A two-dimensional exciton with Rashba coupling in both bands

In effective atomic units, H = ½p² + (σ_xp_y − σ_yp_x) − 0.4(τ_xp_y − τ_yp_x) − 1/r describes the relative motion at zero total momentum, with Pauli matrices σ and τ for the two carriers and no exchange. Enclose E, the lowest level with J_z = L_z + (σ_z + τ_z)/2 = 0 and odd parity under x → −x combined with σ_xτ_x, in the 2D continuum.

Bounds are rounded outwards (lower ones down, upper ones up), and each ε up to which W ≥ 0 is proved is rounded down. Gaps and percentages come from the printed numbers.

The mirror parity makes the two helicities opposite, so the couplings subtract. Without the attraction, H₀ has in this sector the lowest band ½p² − √((1.4p_y)² + (1.4p_x)²). Its minimum is at |p| = 1.4, where the energy is E₀ = −1.4²/2 = −0.98. Below, a label (m, spin) stands for its normalized projection on the mirror sector, so that m = 0 with ↑↓ has the spinor (|↑↓⟩ − |↓↑⟩)/√2.

Absorbing the coupling into a matrix gauge field costs at most (1.96 + 1.96)/2, so the diamagnetic inequality gives E ≥ −2 − 1.96 = −3.96. Giving 0.29p² to the attraction puts its lowest level in this sector, n = 1/2, at −2/0.58. Then the band of H₀ − 0.29p² starts at −1.4²/0.84 = −7/3. Together, E ≥ −5.782. From above, the trial function e^(−λr) with n, m, spin = 1/2, 0, ↑↓ has ⟨H⟩ = 0.5λ² − 2λ, and λ = 2 gives E ≤ −2.

To prove E ≥ ε, show that H − ε has no negative eigenvalue. For a share t of the kinetic energy, write H − ε = [t(p² + λ²)/2 − 1/r] + W. The bracket is diagonal in the Sturmians, which are Coulomb functions with the common exponent λ and ⟨1/r⟩ = 1. Its entries are tλn − 1, with n = radial nodes + |m| + ½, so only the first few are negative. If W ≥ 0, then W ≥ WP(PWP)⁻¹PW for any projector P (Aronszajn), and with P on a few Sturmians that leaves a finite matrix. For one function φ, with w = ⟨s, Wφ⟩ on each Sturmian s, the determinant changes sign, so that one negative eigenvalue is lifted, if ⟨φ, Wφ⟩ + Σw²/(tλn − 1) < 0. Sturmians left out of a table have w = 0.

Take t = 0.46, λ = 3 and ε = −3.92. Then the band of H₀ − 0.23p² starts at −1.4²/1.08 = −49/27. That is at least ε + tλ²/2 = −1.85, so W ≥ 0. For the single Sturmian φ with n, m, spin = 1/2, 0, ↑↓,
  Wφ = [0.81/r − 0.58 + (σ_xp_y − σ_yp_x) − 0.4(τ_xp_y − τ_yp_x)]φ.
The table has each operator's element between s and φ at λ = 1. By scaling, w is their sum with the weights −0.58/3 ≈ −0.193333, 1 and −0.4, plus 0.81 for s = φ.
s (n, m, spin) | overlap | σ_xp_y − σ_yp_x | τ_xp_y − τ_yp_x | w | tλn − 1 | w²/(tλn − 1)
1/2, 0, ↑↓ | 1/2 | 0 | 0 | 0.71333 | −0.31 | −1.6414
3/2, 0, ↑↓ | −1/2 | 0 | 0 | 0.096667 | 1.07 | 0.0087332
3/2, 1, ↓↓ | 0 | √2/2 | −√2/2 | 0.98995 | 1.07 | 0.91589
The last column and ⟨φ, Wφ⟩ = 0.71333 add up to −0.0034 < 0. That lifts the bracket's only negative entry, so E ≥ −3.92.

A mixture φ = Σ c·s does better, at t = 0.42, λ = 3 and ε = −3.67. Then the band of H₀ − 0.21p² starts at −1.4²/1.16 = −49/29. That covers ε + tλ²/2 = −1.78. With ⟨X⟩ for ⟨s, Xφ⟩ at λ = 3,
  w = ⟨s, Wφ⟩ = 1.74·n·c − 0.83⟨1⟩ + ⟨σ_xp_y − σ_yp_x⟩ − 0.4⟨τ_xp_y − τ_yp_x⟩.
s (n, m, spin) | c | ⟨1⟩ | ⟨σ_xp_y − σ_yp_x⟩ | ⟨τ_xp_y − τ_yp_x⟩ | w | tλn − 1 | w²/(tλn − 1)
1/2, 0, ↑↓ | 20 | 3.5000 | −4.9497 | 4.9497 | 7.5654 | −0.37 | −154.69
3/2, 0, ↑↓ | −1 | −3.5000 | 1.2247 | −1.2247 | 2.0096 | 0.89 | 4.5376
3/2, 1, ↓↓ | −7 | −3.78868 | 14.8492 | −14.8492 | 5.6635 | 0.89 | 36.040
5/2, 0, ↑↓ | −1 | −0.50000 | 4.9497 | −4.9497 | 2.9946 | 2.15 | 4.1710
5/2, 1, ↓↓ | 1 | 2.85406 | −1.22474 | 1.22474 | 0.26649 | 2.15 | 0.0330
7/2, 0, ↑↓ | 0 | 0.50000 | −1.2247 | 1.2247 | −2.1296 | 3.41 | 1.3300
7/2, 1, ↓↓ | 0 | −0.47140 | −1.7321 | 1.7321 | −2.0337 | 3.41 | 1.2129
Here Σ cw = 106.9 and the last column sums to −107.4. Their total is negative, so E ≥ −3.67.

Now P takes all Sturmians with n ≤ N. The upper bound is Rayleigh–Ritz's in the same shells, with its own λ, and both are checked in interval arithmetic.
N | functions | λ | t | lower | upper | gap/binding | seconds, given λ
1/2 | 1 | 2.8 | 0.5 | −3.93 | −2.0 | 0.73 | 0.007
3/2 | 3 | 2.7 | 0.48 | −3.656 | −3.528 | 0.048 | 0.007
5/2 | 5 | 2.7 | 0.478 | −3.6228 | −3.607 | 0.0060 | 0.009
9/2 | 9 | 2.7 | 0.477 | −3.619315 | −3.61917 | 5.5e-5 | 0.009
13/2 | 13 | 2.7 | 0.477 | −3.6192826 | −3.6192813 | 4.9e-7 | 0.009
λ and t are only roughly tuned in each row, so a row can do worse than an earlier bound. The binding energy obeys 2.6392813 ≤ E₀ − E ≤ 2.6392826, and relative gaps use its lower end. The earlier lower bounds fall short of the best upper one by 13% (diamagnetic inequality), 82% (shared kinetic energy), 11% (one-function projection) and 1.9% (mixture).

Perturbation theory from −2 adds −1.96 (|m| = 1) at second order. Its total, −3.960, is below the best lower bound by 13% of the binding energy.

At N = 9/2 and λ = 2.7, a small t leaves more Sturmians with tλn < 1, and a large t makes W ≥ 0 fail sooner:
t | 1/(tλ) | W ≥ 0 is proved up to ε = | lower
0.05 | 7.41 | −1.214 | none found
0.1 | 3.70 | −1.454 | −3.6216
0.3 | 1.23 | −2.494 | −3.61948
0.477 | 0.776 | −3.613 | −3.619315
0.73 | 0.507 | −6.291 | −6.30

The best Ritz function's moments (uncertified), with the first trial's in brackets, are ⟨1/r⟩ ≈ 4.35 (4.00), ⟨r⟩ ≈ 0.443 (0.500), ⟨σ_xp_y − σ_yp_x⟩ ≈ −2.06 (0), ⟨τ_xp_y − τ_yp_x⟩ ≈ 2.06 (0) and ⟨σ·τ⟩ ≈ −1.94 (−3.00). The weights of abs(m) = 0 and 1 are 0.7356 and 0.2644.

Other levels, bounded the same way:
sector | level | lower | upper | level − E ≥ | ≤
J_z = 0, even mirror parity | 1 | −2.3403 | −2.3402 | 1.2789 | 1.2791
J_z = 1 | 1 | −3.1543 | −3.1542 | 0.4649 | 0.4651
J_z = 2 | 1 | −1.5794 | −1.5793 | 2.0398 | 2.0400

Varying a factor on the coupling:
factor | E₀ | binding at least | at most
0.3 | −0.0882 | 2.0829 | 2.0830
0.7 | −0.4802 | 2.3706 | 2.3707
1 | −0.98 | 2.6392 | 2.6393
1.4 | −1.9208 | 3.0124 | 3.0125